# Squares built from the electrons' equations of motion: one C–C π bond and one N–O π bond of the molecule C=CN=O with its C1–C2–N–O dihedral at 150°

The molecule C₂H₃NO (SMILES C=CN=O, with its heavy atoms numbered from the left), turned about its C2–N bond so that the dihedral C1–C2–N–O is 150° (from 180°). Bond lengths in Å: C1–C2 1.33; N–O 1.22. We keep 4 electrons in 4 atom-centred combinations of RHF/cc-pVDZ orbitals, and freeze the other 26. They are 1 = p(C1), 2 = p(C2), 3 = p(N), 4 = p(O). Only the Coulomb integrals (pp|qq) are kept, and the mean field of the others is included in h.

H = Σ h_pq E_pq + ½ Σ (pq|rs) (E_pq E_rs − δ_qr E_ps), where E_pq = a†_p↑ a_q↑ + a†_p↓ a_q↓. It is defined by these rounded integrals, in units of 5 millihartree, with h_pq = h_qp and (pq|rs) = (qp|rs) = (rs|pq). Any others are zero.
h11 = −214, h22 = −255, h33 = −292, h44 = −296, h12 = −30, h13 = 1, h14 = 1, h23 = −23, h24 = 1, h34 = −33
(11|11) = 121, (11|22) = 67, (11|33) = 43, (11|44) = 31, (22|22) = 124, (22|33) = 66, (22|44) = 45, (33|33) = 151, (33|44) = 78, (44|44) = 160

Proved bounds are rounded outwards, and the gaps between them come from the printed numbers. Means, estimates and other approximate numbers below are rounded one at a time, so a list of them can miss its exact total in the last digit, and one that shows as zero may just be small. The bounds and gains that are used to compare choices come from unrounded coefficients, so a proof with rounded ones can differ from them. Choices that are combined are tuned again together, so their gains do not simply add.

The aim is to bound the lowest energy E of 4 electrons from below, with one pair of squares for each spin orbital. Write a1 = a_1↑, s1↓ = 2 a†_1↓ a_1↓ − 1, z1 = E_11 − 1, T12 = E_12 + E_21 and |A|² = A†A. In these terms,
H = −727 − 12.5 z1 − 15 z2 − 29.5 z3 − 62 z4 − 30 T12 + T13 + T14 − 23 T23 + T24 − 33 T34 + 60.5 z1² + 62 z2² + 75.5 z3² + 80 z4² + 67 z1 z2 + 43 z1 z3 + 31 z1 z4 + 66 z2 z3 + 45 z2 z4 + 78 z3 z4

## A trial state

For an upper bound use a Gutzwiller state ψ. Start from the determinant with these molecular orbitals, given as unnormalized combinations of orbitals 1 to 4:
two electrons in each of (−2, 1, 10, 20) and (20, 15, 5, −1)
Expand it in occupations of the original orbitals, and multiply each term by g_p for every doubly occupied p, with g = (0.45, 0.9, 0.85, 0.4).
Summing exactly over its determinants gives, after rounding,
⟨z⟩ ≈ (−0.03, −0.01, −0.12, 0.17), with the variances (0.29, 0.32, 0.30, 0.27)
⟨T12⟩ ≈ 1.73, ⟨T13⟩ ≈ 0.18, ⟨T14⟩ ≈ −0.48, ⟨T23⟩ ≈ 0.60, ⟨T24⟩ ≈ −0.10, ⟨T34⟩ ≈ 1.66
and E ≤ −811.54.

## The squares

The commutator [a_p, H] is a sum of hops h_pq a_q, plus a_p times the potential of the other electrons. Take an operator of that form, with adjustable coefficients:
B_p = (φ_p + Δ_p s_p↓) a_p + Σ f_pq a_q, with φ_p = v_p + Σ Λ_pq z_q, and both sums over q ≠ p.
If B_p were exactly [a_p, H − μN], and removing an electron from p and adding one to it each cost a sharp energy w, measured from the chemical potential μ, then w a_p + B_p and w a_p† − B_p† would both annihilate the ground state. Scaling w and B_p together only changes the weight of their squares, so our w needn't be that energy. So let G_p be (|w a_p + B_p|² + |w a_p† − B_p†|²)/4w, plus the same with the spins exchanged. Its terms with six fermion operators cancel, and expanding gives
G_p = w/2 + ½ Σ f_pq (1 − Λ_pq/2w) T_pq + Δ_p (2 z_p² − 1) + (1 + Δ_p/w) φ_p z_p + (Σ f_pq² + Δ_p² + φ_p²)/2w ≥ 0.
We allow an f_pq only where h_pq isn't zero. Then f_pq + f_qp ≈ 2 h_pq would pay for a whole hop, though it is usually best to pay for only part. Each Δ_p takes 2 Δ_p z_p² out of the repulsion, and the constant is least when w² ≈ Σ f_pq² + Δ_p² + v_p². Whatever hopping is left over can still be bounded by filling levels, and whatever repulsion is left over can be dropped, so long as it stays positive.

## Using only each orbital's own repulsion

Begin with every Λ = 0. For charges that add up to zero, the repulsion is at least about 25.6 Σ z², so equal Δ could be at most about 12.8. Tuning all the coefficients numerically, and keeping the best of five attempts after rounding, gives
w1 = 16.6, B1 = (3 + 9.5 s1↓) a1 − 13.2 a2 − 1.4 a3 + 2.8 a4
w2 = 37.1, B2 = (2.9 + 14.8 s2↓) a2 − 29.5 a1 − 16.8 a3 + a4
w3 = 19.7, B3 = (2 + 8.6 s3↓) a3 − 1.6 a1 − 8.9 a2 − 15.2 a4
w4 = 48.9, B4 = (−18.8 + 28.5 s4↓) a4 + 8.3 a1 + 1.3 a2 − 37.7 a3

Expanded and rounded, without the terms that round to zero, these give
G1 ≈ 7.3 + 4.7 z1 − 6.6 T12 − 0.7 T13 + 1.4 T14 + 19 z1²
G2 ≈ 22.4 + 4.1 z2 − 14.8 T12 − 8.4 T23 + 0.5 T24 + 29.6 z2²
G3 ≈ 11.2 + 2.9 z3 − 0.8 T13 − 4.5 T23 − 7.6 T34 + 17.2 z3²
G4 ≈ 23.1 − 29.8 z4 + 4.2 T14 + 0.7 T24 − 18.9 T34 + 57 z4²

What the unrounded G leave is
H − Σ G ≈ −791 − 17.2 z1 − 19.1 z2 − 32.4 z3 − 32.2 z4 − 8.7 T12 + 2.5 T13 − 4.6 T14 − 10.2 T23 − 0.2 T24 − 6.6 T34 + 41.5 z1² + 32.4 z2² + 58.3 z3² + 23 z4² + 67 z1 z2 + 43 z1 z3 + 31 z1 z4 + 66 z2 z3 + 45 z2 z4 + 78 z3 z4
Exact elimination shows that its quadratic part W(z), before rounding, is nonnegative for charges that add up to zero, so we can drop the square W(z − m), with the tuned centre m = (−0.04, −0.14, 0.03, 0.15), which has the same sum as z. With the unrounded coefficients, that leaves a constant of at least −686.79 and a matrix of terms in the E_pq whose eigenvalues, rounded down, are −40.66, −27.97, −27.94 and −8.18. Filling the lowest gives E ≥ −686.79 − 2·40.66 − 2·27.97 = −824.05.

The lower bound is at most 12.51 below the upper bound. Evaluating each nonnegative part in ψ shows where that slack lies.

| part | slack |
| --- | --- |
| G1 | 0.52 |
| G2 | 1.24 |
| G3 | 0.82 |
| G4 | 1.63 |
| the dropped square W(z − m) | 5.66 |
| the one-electron part, above its minimum | 2.64 |

## Adding the other orbitals' charges

The Δ are limited by the patterns of charges on which W nearly vanishes, and it is smallest on about (0.1, −0.5, −0.6, 1.0). These squares make each charge fluctuate, but say nothing about how different charges are correlated, so the bound acts as if they fluctuated together in the cheapest way. A term Λ_pq lets G_p limit the covariance of z_p and z_q, so it should help most where the covariance that the bound assumes is furthest from that in ψ. The table has every pair. The last column is the gain from allowing that pair's two Λ (computed, allowing several squares for each orbital, and not proved).

| pair | covariance that the bound assumes | in ψ | gain |
| --- | --- | --- | --- |
| 1–2 | −0.25 | −0.26 | 1.62 |
| 1–3 | 0.24 | −0.01 | 2.25 |
| 1–4 | −0.20 | −0.02 | 1.80 |
| 2–3 | −0.29 | −0.05 | 2.00 |
| 2–4 | 0.24 | −0.01 | 2.21 |
| 3–4 | −0.23 | −0.24 | 1.62 |

A pair can help with others though not alone, so we start from all those in the table, and leave out each in turn, smallest gain first, if 90% of their combined gain remains. With several squares still allowed, all the pairs in the table would together gain about 3.70, and 1–3, 2–3 and 2–4 alone give 3.34 of that. Tuning again as before, with just one G for each orbital, gives
w1 = 7.9, B1 = (1.4 + 4.6 s1↓ − 0.5 z3) a1 − 6.3 a2 − 0.5 a3 + 1.1 a4
w2 = 49, B2 = (−1.6 + 22.9 s2↓ + 33.7 z3 + 33 z4) a2 − 39.1 a1 − 13.8 a3 + 0.4 a4
w3 = 15.9, B3 = (−3.3 + 5.7 s3↓ − 27.1 z1 − 24.4 z2) a3 − 1.8 a1 − 12 a2 − 12.4 a4
w4 = 56.6, B4 = (−21.9 + 32.9 s4↓ − 2.3 z2) a4 + 8 a1 + 0.6 a2 − 43.9 a3

Expanded and rounded, without the terms that round to zero, these give
G1 ≈ 3.4 + 2.2 z1 − 0.1 z3 − 3.2 T12 − 0.3 T13 + 0.6 T14 + 9.2 z1² − 0.8 z1 z3
G2 ≈ 24.5 − 2.3 z2 − 1.1 z3 − 1.1 z4 − 19.6 T12 − 4.5 T23 + 0.1 T24 + 45.8 z2² + 11.6 z3² + 11.1 z4² + 49.4 z2 z3 + 48.4 z2 z4 + 22.7 z3 z4
G3 ≈ 13.1 + 5.6 z1 + 5.1 z2 − 4.5 z3 − 1.7 T13 − 10.6 T23 − 6.2 T34 + 23.1 z1² + 18.7 z2² + 11.4 z3² + 41.6 z1 z2 − 36.8 z1 z3 − 33.1 z2 z3
G4 ≈ 26.8 + 0.9 z2 − 34.6 z4 + 4 T14 + 0.3 T24 − 22 T34 + 65.8 z4² − 3.6 z2 z4

What the unrounded G leave is
H − Σ G ≈ −794.8 − 20.3 z1 − 18.6 z2 − 23.8 z3 − 26.3 z4 − 7.3 T12 + 2.9 T13 − 3.6 T14 − 7.9 T23 + 0.6 T24 − 4.9 T34 + 28.2 z1² − 2.6 z2² + 52.5 z3² + 3.1 z4² + 25.4 z1 z2 + 80.6 z1 z3 + 31 z1 z4 + 49.7 z2 z3 + 0.2 z2 z4 + 55.3 z3 z4
Exact elimination shows that its quadratic part W(z), before rounding, is nonnegative for charges that add up to zero, so we can drop the square W(z − m), with the tuned centre m = (0.12, −0.07, −0.07, 0.02), which has the same sum as z. With the unrounded coefficients, that leaves a constant of at least −705.56 and a matrix of terms in the E_pq whose eigenvalues, rounded down, are −32.93, −24.64, −24.64 and −7.07. Filling the lowest gives E ≥ −705.56 − 2·32.93 − 2·24.64 = −820.7.

The lower bound is at most 9.16 below the upper bound. Evaluating each nonnegative part in ψ shows where that slack lies.

| part | slack |
| --- | --- |
| G1 | 0.30 |
| G2 | 0.80 |
| G3 | 3.74 |
| G4 | 2.09 |
| the dropped square W(z − m) | 0.15 |
| the one-electron part, above its minimum | 2.07 |
| rounding of the total and of the rows above | 0.01 |

## Result

So −820.70 ≤ E ≤ −811.54 is proved for this Hamiltonian. The window is 9.16 wide (about 46 millihartree). Diagonalizing in floating point gives E ≈ −811.90, which isn't part of the proof.

# The same method for one C–C π bond and one N–O π bond of the molecule C=CN=O with its C1–C2–N–O dihedral at 120°

The molecule C₂H₃NO (SMILES C=CN=O, with its heavy atoms numbered from the left), turned about its C2–N bond so that the dihedral C1–C2–N–O is 120° (from 180°). Bond lengths in Å: C1–C2 1.33; N–O 1.22. We keep 4 electrons in 4 atom-centred combinations of RHF/cc-pVDZ orbitals, and freeze the other 26. They are 1 = p(C1), 2 = p(C2), 3 = p(N), 4 = p(O). Only the Coulomb integrals (pp|qq) are kept, and the mean field of the others is included in h.

H = Σ h_pq E_pq + ½ Σ (pq|rs) (E_pq E_rs − δ_qr E_ps), where E_pq = a†_p↑ a_q↑ + a†_p↓ a_q↓. It is defined by these rounded integrals, in units of 5 millihartree, with h_pq = h_qp and (pq|rs) = (qp|rs) = (rs|pq). Any others are zero.
h11 = −218, h22 = −255, h33 = −290, h44 = −295, h12 = −31, h13 = 1, h23 = −14, h24 = 1, h34 = −33
(11|11) = 120, (11|22) = 67, (11|33) = 44, (11|44) = 33, (22|22) = 123, (22|33) = 66, (22|44) = 46, (33|33) = 149, (33|44) = 78, (44|44) = 160

The aim is to bound the lowest energy E of 4 electrons from below, with one pair of squares for each spin orbital. Write a1 = a_1↑, s1↓ = 2 a†_1↓ a_1↓ − 1, z1 = E_11 − 1, T12 = E_12 + E_21 and |A|² = A†A. In these terms,
H = −724 − 14 z1 − 14.5 z2 − 27.5 z3 − 58 z4 − 31 T12 + T13 − 14 T23 + T24 − 33 T34 + 60 z1² + 61.5 z2² + 74.5 z3² + 80 z4² + 67 z1 z2 + 44 z1 z3 + 33 z1 z4 + 66 z2 z3 + 46 z2 z4 + 78 z3 z4

## A trial state

For an upper bound use a Gutzwiller state ψ. Start from the determinant with these molecular orbitals, given as unnormalized combinations of orbitals 1 to 4:
two electrons in each of (−3, 1, 26, 50) and (25, 18, 3, −1)
Expand it in occupations of the original orbitals, and multiply each term by g_p for every doubly occupied p, with g = (0.45, 0.95, 0.85, 0.4).
Summing exactly over its determinants gives, after rounding,
⟨z⟩ ≈ (−0.03, 0.01, −0.13, 0.14), with the variances (0.30, 0.31, 0.27, 0.26)
⟨T12⟩ ≈ 1.81, ⟨T13⟩ ≈ 0.09, ⟨T23⟩ ≈ 0.31, ⟨T24⟩ ≈ −0.06, ⟨T34⟩ ≈ 1.72
and E ≤ −806.65.

## Using only each orbital's own repulsion

Begin with every Λ = 0. For charges that add up to zero, the repulsion is at least about 25.2 Σ z², so equal Δ could be at most about 12.6. Tuning all the coefficients numerically, and keeping the best of five attempts after rounding, gives
w1 = 18.3, B1 = (2.4 + 9.2 s1↓) a1 − 15.7 a2 − 0.8 a3
w2 = 42, B2 = (4 + 14.4 s2↓) a2 − 36.1 a1 − 15.8 a3 + 0.9 a4
w3 = 21.7, B3 = (2.1 + 8.1 s3↓) a3 − 0.9 a1 − 8.2 a2 − 18.3 a4
w4 = 56.4, B4 = (−19.4 + 28 s4↓) a4 + 1.1 a2 − 47.7 a3

Expanded and rounded, without the terms that round to zero, these give
G1 ≈ 9.2 + 3.6 z1 − 7.9 T12 − 0.4 T13 + 18.4 z1²
G2 ≈ 27.8 + 5.4 z2 − 18.1 T12 − 7.9 T23 + 0.5 T24 + 28.8 z2²
G3 ≈ 13.6 + 2.9 z3 − 0.5 T13 − 4.1 T23 − 9.2 T34 + 16.2 z3²
G4 ≈ 30.7 − 29 z4 + 0.6 T24 − 23.9 T34 + 56 z4²

What the unrounded G leave is
H − Σ G ≈ −805.2 − 17.6 z1 − 19.9 z2 − 30.4 z3 − 29 z4 − 5.1 T12 + 1.9 T13 − 2 T23 + 41.6 z1² + 32.7 z2² + 58.3 z3² + 24 z4² + 67 z1 z2 + 44 z1 z3 + 33 z1 z4 + 66 z2 z3 + 46 z2 z4 + 78 z3 z4
Exact elimination shows that its quadratic part W(z), before rounding, is nonnegative for charges that add up to zero, so we can drop the square W(z − m), with the tuned centre m = (−0.08, −0.01, 0.07, 0.02), which has the same sum as z. With the unrounded coefficients, that leaves a constant of at least −713.59 and a matrix of terms in the E_pq whose eigenvalues, rounded down, are −25.89, −25.65, −25.59 and −14.91. Filling the lowest gives E ≥ −713.59 − 2·25.89 − 2·25.65 = −816.67.

The lower bound is at most 10.02 below the upper bound.

| part | slack |
| --- | --- |
| G1 | 0.37 |
| G2 | 1.60 |
| G3 | 0.92 |
| G4 | 1.39 |
| the dropped square W(z − m) | 4.51 |
| the one-electron part, above its minimum | 1.23 |

## Adding the other orbitals' charges

The Δ are limited by the patterns of charges on which W nearly vanishes, and it is smallest on about (−0.6, 1.0, −0.3, −0.1). The table has every pair. The last column is the gain from allowing that pair's two Λ (computed, allowing several squares for each orbital, and not proved).

| pair | covariance that the bound assumes | in ψ | gain |
| --- | --- | --- | --- |
| 1–2 | −0.28 | −0.29 | 1.12 |
| 1–3 | 0.27 | 0.00 | 2.38 |
| 1–4 | −0.24 | 0.00 | 2.07 |
| 2–3 | −0.31 | −0.01 | 2.27 |
| 2–4 | 0.27 | 0.00 | 2.33 |
| 3–4 | −0.27 | −0.26 | 0.91 |

A pair can help with others though not alone, so we start from all those in the table, and leave out each in turn, smallest gain first, if 90% of their combined gain remains. With several squares still allowed, all the pairs in the table would together gain about 3.52, and 2–3 and 2–4 alone give 3.40 of that. Tuning again as before, with just one G for each orbital, gives
w1 = 2, B1 = (0.3 + s1↓) a1 − 1.7 a2 − 0.1 a3
w2 = 60.9, B2 = (−0.6 + 25.8 s2↓ + 43.1 z3 + 41.4 z4) a2 − 51.6 a1 − 14.8 a3 + 1.2 a4
w3 = 40.7, B3 = (4 + 17.1 s3↓ + 1.4 z2) a3 − 1.2 a1 − 15.1 a2 − 33.6 a4
w4 = 39.4, B4 = (−14.6 + 20.7 s4↓ − 3.6 z2) a4 + 1.2 a2 − 32.4 a3

Expanded and rounded, without the terms that round to zero, these give
G1 ≈ 1 + 0.5 z1 − 0.9 T12 − 0.1 T13 + 2 z1²
G2 ≈ 33.8 − 0.9 z2 − 0.4 z3 − 0.4 z4 − 25.8 T12 − 4.8 T23 + 0.4 T24 + 51.6 z2² + 15.3 z3² + 14.1 z4² + 61.4 z2 z3 + 58.9 z2 z4 + 29.3 z3 z4
G3 ≈ 23.7 + 0.1 z2 + 5.7 z3 − 0.6 T13 − 7.4 T23 − 16.8 T34 + 34.2 z3² + 2 z2 z3
G4 ≈ 20.5 + 1.3 z2 − 22.3 z4 + 0.6 T24 − 16.2 T34 + 0.2 z2² + 41.4 z4² − 5.5 z2 z4

What the unrounded G leave is
H − Σ G ≈ −803 − 14.5 z1 − 15.1 z2 − 32.8 z3 − 35.3 z4 − 4.4 T12 + 1.7 T13 − 1.8 T23 + 58 z1² + 9.7 z2² + 25 z3² + 24.5 z4² + 67 z1 z2 + 44 z1 z3 + 33 z1 z4 + 2.7 z2 z3 − 7.4 z2 z4 + 48.7 z3 z4
Exact elimination shows that its quadratic part W(z), before rounding, is nonnegative for charges that add up to zero, so we can drop the square W(z − m), with the tuned centre m = (−0.04, −0.16, 0.16, 0.04), which has the same sum as z. With the unrounded coefficients, that leaves a constant of at least −711.51 and a matrix of terms in the E_pq whose eigenvalues, rounded down, are −25.7, −25.65, −25.48 and −16.09. Filling the lowest gives E ≥ −711.51 − 2·25.7 − 2·25.65 = −814.21.

The lower bound is at most 7.56 below the upper bound.

| part | slack |
| --- | --- |
| G1 | 0.04 |
| G2 | 0.90 |
| G3 | 1.64 |
| G4 | 1.25 |
| the dropped square W(z − m) | 2.34 |
| the one-electron part, above its minimum | 1.39 |

## Result

So −814.21 ≤ E ≤ −806.65 is proved for this Hamiltonian. The window is 7.56 wide (about 38 millihartree). Diagonalizing in floating point gives E ≈ −806.72, which isn't part of the proof.

# The same method for one C–C π bond and one N–O π bond of the molecule C=CN=O with its C1–C2–N–O dihedral at 90°

The molecule C₂H₃NO (SMILES C=CN=O, with its heavy atoms numbered from the left), turned about its C2–N bond so that the dihedral C1–C2–N–O is 90° (from 180°). Bond lengths in Å: C1–C2 1.33; N–O 1.22. We keep 4 electrons in 4 atom-centred combinations of RHF/cc-pVDZ orbitals, and freeze the other 26. They are 1 = p(C1), 2 = p(C2), 3 = p(N), 4 = p(O). Only the Coulomb integrals (pp|qq) are kept, and the mean field of the others is included in h.

H = Σ h_pq E_pq + ½ Σ (pq|rs) (E_pq E_rs − δ_qr E_ps), where E_pq = a†_p↑ a_q↑ + a†_p↓ a_q↓. It is defined by these rounded integrals, in units of 5 millihartree, with h_pq = h_qp and (pq|rs) = (qp|rs) = (rs|pq). Any others are zero.
h11 = −222, h22 = −254, h33 = −289, h44 = −296, h12 = −31, h14 = −1, h34 = −34
(11|11) = 119, (11|22) = 67, (11|33) = 45, (11|44) = 35, (22|22) = 123, (22|33) = 65, (22|44) = 47, (33|33) = 149, (33|44) = 77, (44|44) = 159

The aim is to bound the lowest energy E of 4 electrons from below, with one pair of squares for each spin orbital. Write a1 = a_1↑, s1↓ = 2 a†_1↓ a_1↓ − 1, z1 = E_11 − 1, T12 = E_12 + E_21 and |A|² = A†A. In these terms,
H = −725 − 15.5 z1 − 13.5 z2 − 27.5 z3 − 57.5 z4 − 31 T12 − T14 − 34 T34 + 59.5 z1² + 61.5 z2² + 74.5 z3² + 79.5 z4² + 67 z1 z2 + 45 z1 z3 + 35 z1 z4 + 65 z2 z3 + 47 z2 z4 + 77 z3 z4

## A trial state

For an upper bound use a Gutzwiller state ψ. Start from the determinant with these molecular orbitals, given as unnormalized combinations of orbitals 1 to 4:
two electrons in each of (0, 0, 4, 5) and (1, 1, 0, 0)
Expand it in occupations of the original orbitals, and multiply each term by g_p for every doubly occupied p, with g = (0.7, 0.7, 0.6, 0.6).
Summing exactly over its determinants gives, after rounding,
⟨z⟩ ≈ (0.00, 0.00, −0.12, 0.12), with the variances (0.33, 0.33, 0.27, 0.27)
⟨T12⟩ ≈ 1.88, ⟨T14⟩ ≈ 0.00, ⟨T34⟩ ≈ 1.76
and E ≤ −807.09.

## Using only each orbital's own repulsion

Begin with every Λ = 0. For charges that add up to zero, the repulsion is at least about 25.4 Σ z², so equal Δ could be at most about 12.7. Tuning all the coefficients numerically, and keeping the best of five attempts after rounding, gives
w1 = 27.4, B1 = (2.5 + 11.1 s1↓) a1 − 25 a2 − 0.6 a4
w2 = 34.9, B2 = (5.4 + 13.9 s2↓) a2 − 31.8 a1
w3 = 16.1, B3 = (1.3 + 8 s3↓) a3 − 14 a4
w4 = 62.3, B4 = (−20.9 + 28.2 s4↓) a4 − 1.4 a1 − 54 a3

Expanded and rounded, without the terms that round to zero, these give
G1 ≈ 16.4 + 3.5 z1 − 12.5 T12 − 0.3 T14 + 22.2 z1²
G2 ≈ 21.2 + 7.6 z2 − 15.9 T12 + 27.8 z2²
G3 ≈ 8.2 + 1.9 z3 − 7 T34 + 16 z3²
G4 ≈ 36.3 − 30.4 z4 − 0.7 T14 − 27 T34 + 56.4 z4²

What the unrounded G leave is
H − Σ G ≈ −807 − 19 z1 − 21.1 z2 − 29.4 z3 − 27.1 z4 − 2.6 T12 + 37.3 z1² + 33.7 z2² + 58.5 z3² + 23.1 z4² + 67 z1 z2 + 45 z1 z3 + 35 z1 z4 + 65 z2 z3 + 47 z2 z4 + 77 z3 z4
Exact elimination shows that its quadratic part W(z), before rounding, is nonnegative for charges that add up to zero, so we can drop the square W(z − m), with the tuned centre m = (−0.05, −0.07, 0.04, 0.08), which has the same sum as z. With the unrounded coefficients, that leaves a constant of at least −710.94 and a matrix of terms in the E_pq whose eigenvalues, rounded down, are −25.41, −25.41, −25.4 and −20.2. Filling the lowest gives E ≥ −710.94 − 2·25.41 − 2·25.41 = −812.58.

The lower bound is at most 5.49 below the upper bound.

| part | slack |
| --- | --- |
| G1 | 0.18 |
| G2 | 0.49 |
| G3 | 0.16 |
| G4 | 1.09 |
| the dropped square W(z − m) | 3.20 |
| the one-electron part, above its minimum | 0.36 |
| rounding of the total and of the rows above | 0.01 |

## Adding the other orbitals' charges

The Δ are limited by the patterns of charges on which W nearly vanishes, and it is smallest on about (0.0, −0.4, −0.6, 1.0). The table has every pair. The last column is the gain from allowing that pair's two Λ (computed, allowing several squares for each orbital, and not proved).

| pair | covariance that the bound assumes | in ψ | gain |
| --- | --- | --- | --- |
| 1–2 | −0.30 | −0.33 | 0.04 |
| 1–3 | 0.27 | 0.00 | 2.03 |
| 1–4 | −0.27 | 0.00 | 2.04 |
| 2–3 | −0.27 | 0.00 | 1.99 |
| 2–4 | 0.27 | 0.00 | 1.99 |
| 3–4 | −0.25 | −0.27 | 0.12 |

A pair can help with others though not alone, so we start from all those in the table, and leave out each in turn, smallest gain first, if 90% of their combined gain remains. With several squares still allowed, all the pairs in the table would together gain about 2.29, and 1–3 and 1–4 alone give 2.08 of that. Tuning again as before, with just one G for each orbital, gives
w1 = 23.2, B1 = (6.1 + 9.7 s1↓ − 21.8 z3 − 20.3 z4) a1 − 21 a2 − 0.7 a4
w2 = 41.8, B2 = (6.8 + 17.1 s2↓) a2 − 37.9 a1
w3 = 25.4, B3 = (1.9 + 13.1 s3↓ − 1.3 z1) a3 − 21.8 a4
w4 = 53.9, B4 = (−18.7 + 25.3 s4↓ + 2.6 z1) a4 − 1.1 a1 − 46.2 a3

Expanded and rounded, without the terms that round to zero, these give
G1 ≈ 14.2 + 8.7 z1 − 5.7 z3 − 5.3 z4 − 10.5 T12 − 0.5 T14 + 19.4 z1² + 10.2 z3² + 8.9 z4² − 30.9 z1 z3 − 28.8 z1 z4 + 19.1 z3 z4
G2 ≈ 25 + 9.6 z2 − 19 T12 + 34.2 z2²
G3 ≈ 12.4 − 0.1 z1 + 2.9 z3 − 10.9 T34 + 26.2 z3² − 2 z1 z3
G4 ≈ 30.6 − 0.9 z1 − 27.5 z4 − 0.5 T14 − 23.1 T34 + 0.1 z1² + 50.6 z4² + 3.8 z1 z4

What the unrounded G leave is
H − Σ G ≈ −807.3 − 23.2 z1 − 23.1 z2 − 24.6 z3 − 24.7 z4 − 1.6 T12 + 40 z1² + 27.3 z2² + 38.1 z3² + 20 z4² + 67 z1 z2 + 77.9 z1 z3 + 60 z1 z4 + 65 z2 z3 + 47 z2 z4 + 57.9 z3 z4
Exact elimination shows that its quadratic part W(z), before rounding, is nonnegative for charges that add up to zero, so we can drop the square W(z − m), with the tuned centre m = (−0.11, −0.12, −0.02, 0.25), which has the same sum as z. With the unrounded coefficients, that leaves a constant of at least −698.1 and a matrix of terms in the E_pq whose eigenvalues, rounded down, are −28.13, −28.06, −28.06 and −25.01. Filling the lowest gives E ≥ −698.1 − 2·28.13 − 2·28.06 = −810.48.

The lower bound is at most 3.39 below the upper bound.

| part | slack |
| --- | --- |
| G1 | 0.95 |
| G2 | 0.67 |
| G3 | 0.31 |
| G4 | 1.07 |
| the dropped square W(z − m) | 0.15 |
| the one-electron part, above its minimum | 0.23 |
| rounding of the total and of the rows above | 0.01 |

## Result

So −810.48 ≤ E ≤ −807.09 is proved for this Hamiltonian. The window is 3.39 wide (about 17 millihartree). Diagonalizing in floating point gives E ≈ −807.30, which isn't part of the proof.

# The same method for the π electrons of acrylamide with its C2–C3 bond stretched to 1.70 Å

Acrylamide (C₃H₅NO, SMILES C=CC(N)=O, with its heavy atoms numbered from the left), with its C2–C3 bond stretched from 1.49 to 1.70 Å. Bond lengths in Å: C1–C2 1.32; C3–O 1.21. We keep 6 electrons in 5 atom-centred combinations of RHF/6-31G orbitals, and freeze the other 32. They are 1 = p(C1), 2 = p(C2), 3 = p(C3), 4 = p(N), 5 = p(O). Only the Coulomb integrals (pp|qq) are kept, and the mean field of the others is included in h. Off-diagonal elements of h that are smaller than 20 millihartree are dropped.

H = Σ h_pq E_pq + ½ Σ (pq|rs) (E_pq E_rs − δ_qr E_ps), where E_pq = a†_p↑ a_q↑ + a†_p↓ a_q↓. It is defined by these rounded integrals, in units of 10 millihartree, with h_pq = h_qp and (pq|rs) = (qp|rs) = (rs|pq). Any others are zero.
h11 = −133, h22 = −157, h33 = −191, h44 = −191, h55 = −194, h12 = −15, h23 = −9, h34 = −14, h35 = −17, h45 = 2
(11|11) = 61, (11|22) = 33, (11|33) = 19, (11|44) = 14, (11|55) = 17, (22|22) = 62, (22|33) = 28, (22|44) = 20, (22|55) = 20, (33|33) = 66, (33|44) = 33, (33|55) = 37, (44|44) = 68, (44|55) = 22, (55|55) = 81

The aim is to bound the lowest energy E of 6 electrons from below, with one pair of squares for each spin orbital. Write a1 = a_1↑, s1↓ = 2 a†_1↓ a_1↓ − 1, z1 = E_11 − 1, T12 = E_12 + E_21 and |A|² = A†A. In these terms,
H = −623 − 19.5 z1 − 25 z2 − 41 z3 − 68 z4 − 57.5 z5 − 15 T12 − 9 T23 − 14 T34 − 17 T35 + 2 T45 + 30.5 z1² + 31 z2² + 33 z3² + 34 z4² + 40.5 z5² + 33 z1 z2 + 19 z1 z3 + 14 z1 z4 + 17 z1 z5 + 28 z2 z3 + 20 z2 z4 + 20 z2 z5 + 33 z3 z4 + 37 z3 z5 + 22 z4 z5

## A trial state

For an upper bound use a Gutzwiller state ψ. Start from the determinant with these molecular orbitals, given as unnormalized combinations of orbitals 1 to 5:
two electrons in each of (−3, 1, 20, −1, 50), (−2, 0, 12, 50, −5) and (50, 37, 8, 0, 0)
Expand it in occupations of the original orbitals, and multiply each term by g_p for every doubly occupied p, with g = (0.45, 0.9, 0.9, 0.6, 0.5).
Summing exactly over its determinants gives, after rounding,
⟨z⟩ ≈ (−0.03, 0.01, −0.20, 0.77, 0.44), with the variances (0.29, 0.30, 0.39, 0.18, 0.30)
⟨T12⟩ ≈ 1.78, ⟨T23⟩ ≈ 0.37, ⟨T34⟩ ≈ 1.02, ⟨T35⟩ ≈ 1.54, ⟨T45⟩ ≈ −0.68
and E ≤ −710.55.

## Using only each orbital's own repulsion

Begin with every Λ = 0. For charges that add up to zero, the repulsion is at least about 12.7 Σ z², so equal Δ could be at most about 6.4. Tuning all the coefficients numerically, and keeping the best of five attempts after rounding, gives
w1 = 9.9, B1 = (0.7 + 5.1 s1↓) a1 − 8.5 a2
w2 = 22.4, B2 = (0.1 + 7.2 s2↓) a2 − 19.1 a1 − 9.1 a3
w3 = 15, B3 = (2.3 + 4.1 s3↓) a3 − 6.1 a2 − 7.6 a4 − 10.5 a5
w4 = 21.4, B4 = (−24.4 + 12.1 s4↓) a4 − 10.9 a3 + 5.4 a5
w5 = 22.5, B5 = (−15.5 + 12.6 s5↓) a5 − 15.8 a3 + 5.7 a4

Expanded and rounded, without the terms that round to zero, these give
G1 ≈ 4.8 + 1.1 z1 − 4.3 T12 + 10.2 z1²
G2 ≈ 15.1 + 0.1 z2 − 9.6 T12 − 4.6 T23 + 14.4 z2²
G3 ≈ 11 + 2.9 z3 − 3.1 T23 − 3.8 T34 − 5.3 T35 + 8.2 z3²
G4 ≈ 19.4 − 38.2 z4 − 5.5 T34 + 2.7 T45 + 24.2 z4²
G5 ≈ 13.8 − 24.2 z5 − 7.9 T35 + 2.9 T45 + 25.2 z5²

What the unrounded G leave is
H − Σ G ≈ −687.1 − 20.6 z1 − 25.1 z2 − 43.9 z3 − 29.8 z4 − 33.3 z5 − 1.2 T12 − 1.4 T23 − 4.8 T34 − 3.9 T35 − 3.6 T45 + 20.3 z1² + 16.6 z2² + 24.8 z3² + 9.8 z4² + 15.3 z5² + 33 z1 z2 + 19 z1 z3 + 14 z1 z4 + 17 z1 z5 + 28 z2 z3 + 20 z2 z4 + 20 z2 z5 + 33 z3 z4 + 37 z3 z5 + 22 z4 z5
Exact elimination shows that its quadratic part W(z), before rounding, is nonnegative for charges that add up to zero, so we can drop the square W(z − m), with the tuned centre m = (−0.01, 0.02, 0.01, 0.55, 0.43), which has the same sum as z. With the unrounded coefficients, that leaves a constant of at least −663.27 and a matrix of terms in the E_pq whose eigenvalues, rounded down, are −16.77, −6.45, −4.61, −4.59 and −3.06. Filling the lowest gives E ≥ −663.27 − 2·16.77 − 2·6.45 − 2·4.61 = −718.93.

The lower bound is at most 8.38 below the upper bound.

| part | slack |
| --- | --- |
| G1 | 0.21 |
| G2 | 0.80 |
| G3 | 0.84 |
| G4 | 1.39 |
| G5 | 1.58 |
| the dropped square W(z − m) | 2.77 |
| the one-electron part, above its minimum | 0.78 |
| rounding of the total and of the rows above | 0.01 |

## Adding the other orbitals' charges

The Δ are limited by the patterns of charges on which W nearly vanishes, and it is smallest on about (0.5, −0.3, 1.0, −0.7, −0.4). The table has every pair. The last column is the gain from allowing that pair's two Λ (computed, allowing several squares for each orbital, and not proved).

| pair | covariance that the bound assumes | in ψ | gain |
| --- | --- | --- | --- |
| 1–2 | −0.28 | −0.28 | 0.32 |
| 1–3 | 0.27 | 0.00 | 0.94 |
| 1–4 | −0.03 | 0.00 | 0.04 |
| 1–5 | −0.21 | −0.01 | 0.87 |
| 2–3 | −0.30 | −0.02 | 0.50 |
| 2–4 | 0.00 | 0.00 | 0.00 |
| 2–5 | 0.24 | 0.00 | 0.62 |
| 3–4 | −0.10 | −0.13 | 0.03 |
| 3–5 | −0.24 | −0.24 | 0.40 |
| 4–5 | 0.02 | −0.05 | 0.16 |

A pair can help with others though not alone, so we start from all those in the table, and leave out each in turn, smallest gain first, if 90% of their combined gain remains. With several squares still allowed, all the pairs in the table would together gain about 2.45, and 1–2, 1–3, 2–3 and 2–5 alone give 2.29 of that. Tuning again as before, with just one G for each orbital, gives
w1 = 18, B1 = (1.3 + 11.6 s1↓ + 9.2 z2 + 0.7 z3) a1 − 11.4 a2
w2 = 23.9, B2 = (0.6 + 8.1 s2↓ − z1 + 1.1 z3 − 0.8 z5) a2 − 20.7 a1 − 9 a3
w3 = 15.9, B3 = (2.1 + 4.4 s3↓ − 8.1 z1 − 6.4 z2) a3 − 7.4 a2 − 8.2 a4 − 11.1 a5
w4 = 21, B4 = (−23.9 + 12.3 s4↓) a4 − 10.8 a3 + 5.1 a5
w5 = 24, B5 = (−16.7 + 13.6 s5↓ − 1.3 z2) a5 − 16.7 a3 + 5.8 a4

Expanded and rounded, without the terms that round to zero, these give
G1 ≈ 4.8 + 2.1 z1 + 0.7 z2 + 0.1 z3 − 4.2 T12 + 23.2 z1² + 2.4 z2² + 15.1 z1 z2 + 1.2 z1 z3 + 0.4 z2 z3
G2 ≈ 15.9 + 0.8 z2 − 10.6 T12 − 4.4 T23 + 16.2 z2² − 1.3 z1 z2 + 1.5 z2 z3 − 1.1 z2 z5
G3 ≈ 12 − 1.1 z1 − 0.8 z2 + 2.7 z3 − 4.4 T23 − 4.1 T34 − 5.6 T35 + 2.1 z1² + 1.3 z2² + 8.8 z3² + 3.3 z1 z2 − 10.3 z1 z3 − 8.2 z2 z3
G4 ≈ 18.8 − 37.9 z4 − 5.4 T34 + 2.6 T45 + 24.6 z4²
G5 ≈ 14.6 + 0.9 z2 − 26.2 z5 − 8.4 T35 + 2.9 T45 + 27.2 z5² − 2 z2 z5

What the unrounded G leave is
H − Σ G ≈ −689.1 − 20.5 z1 − 26.5 z2 − 43.8 z3 − 30.1 z4 − 31.3 z5 − 0.2 T12 − 0.2 T23 − 4.5 T34 − 3.1 T35 − 3.5 T45 + 5.2 z1² + 11.1 z2² + 24.2 z3² + 9.4 z4² + 13.3 z5² + 15.9 z1 z2 + 28.2 z1 z3 + 14 z1 z4 + 17 z1 z5 + 34.3 z2 z3 + 20 z2 z4 + 23.1 z2 z5 + 33 z3 z4 + 37 z3 z5 + 22 z4 z5
Exact elimination shows that its quadratic part W(z), before rounding, is nonnegative for charges that add up to zero, so we can drop the square W(z − m), with the tuned centre m = (0.18, 0.06, 0.1, 0.22, 0.44), which has the same sum as z. With the unrounded coefficients, that leaves a constant of at least −667.9 and a matrix of terms in the E_pq whose eigenvalues, rounded down, are −15.67, −4.55, −4.27, −4.26 and −4.07. Filling the lowest gives E ≥ −667.9 − 2·15.67 − 2·4.55 − 2·4.27 = −716.88.

The lower bound is at most 6.33 below the upper bound.

| part | slack |
| --- | --- |
| G1 | 0.42 |
| G2 | 0.71 |
| G3 | 1.13 |
| G4 | 1.50 |
| G5 | 1.78 |
| the dropped square W(z − m) | 0.44 |
| the one-electron part, above its minimum | 0.34 |
| rounding of the total and of the rows above | 0.01 |

## Result

So −716.88 ≤ E ≤ −710.55 is proved for this Hamiltonian. The window is 6.33 wide (about 63 millihartree). Diagonalizing in floating point gives E ≈ −710.64, which isn't part of the proof.